Sturmian bounds for H₈⁷⁺ as a piece of the diamond lattice

Nuclei 1–8, each of charge 1, are fixed at (0,1,2), (1,0,3), (1,2,1), (2,1,0), (3,0,1), (4,1,2), (4,3,0) and (5,2,1), in units of 1/√3. An electron in ℝ³, at distances r₁, …, r₈ from them, has H = −½Δ − 1/r₁ − … − 1/r₈ in atomic units. We enclose its ground energy E.

Bounds are rounded outwards (lower ones down, upper ones up), and the ratios Mv/v up for E's lower bound and down for its upper one. Gaps and percentages of −E come from the printed bounds.

The point group C₂ makes the sites within {1,8}, {2,7}, {3,6} and {4,5} equivalent. The table gives the distances Rᵢⱼ, the potential of the other charges Zⱼ, and ⟨H⟩ (rounded up) in each nucleus's own 1s orbital. Distances, overlaps and matrices are shown rounded, but used unrounded.
site | to 1 | to 2 | to 3 | to 4 | to 5 | to 6 | to 7 | to 8 | Σ Zⱼ/Rᵢⱼ | 1s energy
1 | 0 | 1 | 1 | 1.63 | 1.91 | 2.31 | 2.83 | 3 | 4.25 | −4.09
2 | 1 | 0 | 1.63 | 1.91 | 1.63 | 1.91 | 3 | 2.83 | 3.96 | −3.98
3 | 1 | 1.63 | 0 | 1 | 1.63 | 1.91 | 1.91 | 2.31 | 4.70 | −4.45
4 | 1.63 | 1.91 | 1 | 0 | 1 | 1.63 | 1.63 | 1.91 | 4.88 | −4.58
Site 4 gives E ≤ −4.58, and merging all 8 units of charge gives E ≥ −32.

In the inner product of −½Δ + k²/2, k/rᵢ = Σₙ Pᵢₙ/n, where Pᵢₙ projects on the n² Sturmians of shell n about site i (hydrogen orbitals, all with exponent k). So H ≥ −k²/2 exactly when K = Σ ZᵢPᵢₙ/n is at most k (Birman–Schwinger). Past shell N, replacing 1/n by 1/(N+1) raises K and gives a lower bound on E, while replacing it by 0 gives an upper bound. As Σₙ Pᵢₙ = 1, either leaves a finite matrix.

For N = 1, K ≤ 4 + ½Σ ZᵢPᵢ₁, and that sum's nonzero eigenvalues are those of Mᵢⱼ = S(Rᵢⱼ)Zⱼ, with the overlap S(R) = (1+kR)e^(−kR). For a positive v, the top one lies between the least and greatest (Mv)ᵢ/vᵢ (Collatz–Wielandt). At k = 4.6, S(1) = 0.056, S(1.63) = 0.0047, S(1.91) = 0.0015 and the rest are under 0.0005. Here are M, with its columns summed over equivalent sites, and a v:
M | 1,8 | 2,7 | 3,6 | 4,5 | v | Mv/v
1 | 1.000 | 0.056 | 0.057 | 0.006 | 1 | 1.120
2 | 0.056 | 1.000 | 0.006 | 0.006 | 1 | 1.069
3 | 0.057 | 0.006 | 1.001 | 0.061 | 1 | 1.126
4 | 0.006 | 0.006 | 0.061 | 1.056 | 1 | 1.130
So K ≤ 4 + 1.130/2 ≤ 4.6, and E ≥ −10.58.
For the upper bound, K ≥ Σ ZᵢPᵢ₁. At k = 2.1, S(1) = 0.380, S(1.63) = 0.144, S(1.91) = 0.090, S(2.31) = 0.046, S(2.83) = 0.018 and S(3) = 0.013. Here are M, with its columns summed over equivalent sites, and a v:
M | 1,8 | 2,7 | 3,6 | 4,5 | v | Mv/v
1 | 1.013 | 0.398 | 0.425 | 0.234 | 5 | 2.169
2 | 0.398 | 1.013 | 0.234 | 0.234 | 4 | 2.269
3 | 0.425 | 0.234 | 1.090 | 0.523 | 6 | 2.210
4 | 0.234 | 0.234 | 0.523 | 1.380 | 7 | 2.128
So K reaches 2.128 ≥ 2.1, and E ≤ −2.205.

More shells, with k tuned, give these bounds in interval arithmetic. Only functions invariant under C₂ are needed, as the ground state is positive.
N | functions | tail 8/(N+1) | lower | upper | gap/(−E) | time
1 | 4 | 4 | −10.4 | −2.2 | 145% | 30 ms
2 | 20 | 8/3 | −6.63 | −3.68 | 52% | 20 ms
3 | 56 | 2 | −5.86 | −4.74 | 20% | 30 ms
4 | 120 | 8/5 | −5.71 | −5.35 | 6.4% | 40 ms
6 | 364 | 8/7 | −5.661 | −5.619 | 0.74% | 0.2 s
8 | 816 | 8/9 | −5.654 | −5.638 | 0.28% | 0.9 s
10 | 1540 | 8/11 | −5.6511 | −5.6432 | 0.14% | 3.3 s
From N = 6 to 10 the gap falls like N^−3.3. The upper bound passes site 4's −4.58 by N = 3. An uncertified Ritz calculation in 380 Gaussians gives −5.6482.

A cut only misprices the weight beyond it. Here, uncertified, are the N = 10 trial state's weights ⟨Pᵢₙ⟩ in percent, the Gaussians' ⟨1/rᵢ⟩ = −∂E/∂Zᵢ, and the same derivative of the N = 2 lower bound.
site | n=1 | 2 | 3 | 4 | 5 | 6 | n>6 | ⟨1/rᵢ⟩ | at N=2
1 | 5.4 | 16.4 | 28.3 | 27.5 | 15.1 | 4.4 | 2.9 | 0.691 | 1.19
2 | 3.6 | 13.6 | 29.6 | 32.6 | 15.4 | 2.8 | 2.4 | 0.654 | 1.07
3 | 15.5 | 30.7 | 31.4 | 16.2 | 4.0 | 0.9 | 1.3 | 0.943 | 1.36
4 | 24.6 | 39.7 | 26.3 | 6.8 | 1.5 | 0.4 | 0.7 | 1.13 | 1.49
So ⟨−½Δ⟩ ≈ −5.648 + 2×0.691 + 2×0.654 + 2×0.943 + 2×1.13 ≈ 1.2. Cutting only some sites from 8 shells to 2 drops the lower bound from −5.654 to −5.917 for {2,7} (4.7% of −E), −5.909 for {1,8} (4.5%), −5.762 for {3,6} (1.9%) and −5.706 for {4,5} (0.92%).

Changing the charge of {4,5}, at N = 8:
charge | E
0.25 | [−4.217, −4.200]
0.5 | [−4.647, −4.631]
0.75 | [−5.122, −5.107]
1 | [−5.654, −5.638]
1.25 | [−6.253, −6.230]
1.5 | [−6.922, −6.888]
E is concave in it, with slope −2⟨1/r₄⟩. So the chords from 1 to 0.75 and 1.25 prove 1.0 ≤ ⟨1/r₄⟩ ≤ 1.23.